Two strictly correlated electrons in a dot of 11 squares

In the continuous plane, the density ρ is constant on unit squares, listed with their lowest corners: A (0,0) 0.3, B (1,0) 0.2, C (2,0) 0.05, D (3,0) 0.25, E (1,1) 0.3, F (2,1) 0.1, G (3,1) 0.15, H (0,2) 0.1, J (1,2) 0.25, K (2,2) 0.25, L (3,2) 0.05. Pairs at distance d repel with w = 1/d. V is the least mean repulsion of any plan, a joint distribution of the 2 positions with density ρ.

Bounds on V are rounded outwards (lower ones down, upper ones up). Gaps come from the printed numbers.

With ∫rρ = (3.9, 2.85) and ∫r²ρ ≈ 15.63, the mean d² of a pair is at most about 2(15.63 − 23.33/2) = 7.93, which would need a fixed centre of mass. As w is falling and convex in d², V ≥ 0.355.

A plan on cell centres becomes a continuous one, with the same distances, when all particles slide together across their cells. This one gives V ≤ 0.421:
probability | cells | d² | repulsion, rounded
0.05 | AF | 5 | 0.4472
0.25 | AK | 8 | 0.3536
0.15 | BJ | 4 | 0.5000
0.05 | BL | 8 | 0.3536
0.05 | CH | 8 | 0.3536
0.15 | DE | 5 | 0.4472
0.1 | DJ | 8 | 0.3536
0.15 | EG | 4 | 0.5000
0.05 | FH | 5 | 0.4472

For a lower bound, take any plan and round each coordinate up or down at random, independently and without bias, to a mesh of spacing h. That adds a variance of h²/6 on average, so if w″ ≤ κ the repulsion rises by at most κh²/6 for each pair and axis, or κh²/3 in all. Lowering 1/d to (3c² − d²)/(2c³) for d < c makes κ = 2/c³. Whatever the plan, each cell's weight goes equally to its corners, giving node occupations m. So for any potential u on the nodes, the rounded plan costs at least the mesh bound, Σmu + min(repulsion − Σu), minimized over all their configurations. For h = 1 and c = 2.6, with an optimal u rounded:
y = 0, x = 0, 1, 2, 3, 4: m = 0.075, 0.125, 0.0625, 0.075, 0.0625; u = 0.017, 0.093, 0.11, 0.093, 0.017
y = 1, x = 0, 1, 2, 3, 4: m = 0.075, 0.2, 0.1625, 0.1375, 0.1; u = 0.056, 0.17, 0.212, 0.17, 0.056
y = 2, x = 0, 1, 2, 3, 4: m = 0.025, 0.1625, 0.225, 0.1375, 0.05; u = 0.039, 0.152, 0.229, 0.152, 0.039
y = 3, x = 0, 1, 2, 3, 4: m = 0.025, 0.0875, 0.125, 0.075, 0.0125; u = 0, 0.076, 0.115, 0.076, 0
Rounded down, Σmu is 0.2562 and the minimum is 0.1072, with particles at (1, 1) and (4, 2).

Finer meshes, with upper bounds from sliding plans across cells of side h (the best of which stands for V in gap/V), give
h | nodes | c | mesh bound | κh²/3, rounded up | V ≥ | V ≤ | gap/V | time
1 | 20 | 2.6 | 0.363 | 0.038 | 0.325 | 0.421 | 25% | 0.01 s
1/2 | 61 | 2.5 | 0.377 | 0.011 | 0.366 | 0.399 | 8.5% | 0.02 s
1/3 | 124 | 2.4 | 0.3820 | 0.0054 | 0.3766 | 0.3933 | 4.3% | 0.03 s
1/4 | 209 | 2.4 | 0.3830 | 0.0031 | 0.3799 | 0.3914 | 3.0% | 0.07 s
1/6 | 445 | 2.3 | 0.3856 | 0.0016 | 0.3840 | 0.3900 | 1.5% | 0.3 s
1/8 | 769 | 2.3 | 0.3858 | 0.0009 | 0.3849 | 0.3896 | 1.2% | 1 s

Averages over the finest plan (uncertified):
one electron in | its partner's position | distance
A, around (0.5, 0.5) | (2.6, 2.0) | 2.6
B, around (1.5, 0.5) | (2.1, 2.7) | 2.5
C, around (2.5, 0.5) | (1.2, 2.7) | 2.6
D, around (3.5, 0.5) | (1.4, 2.0) | 2.6
E, around (1.5, 1.5) | (3.2, 1.2) | 2.5
F, around (2.5, 1.5) | (0.2, 1.3) | 2.6
G, around (3.5, 1.5) | (1.0, 1.3) | 2.6
H, around (0.5, 2.5) | (2.6, 1.1) | 2.6
J, around (1.5, 2.5) | (2.4, 0.4) | 2.6
K, around (2.5, 2.5) | (0.9, 0.5) | 2.6
L, around (3.5, 2.5) | (1.4, 1.1) | 2.5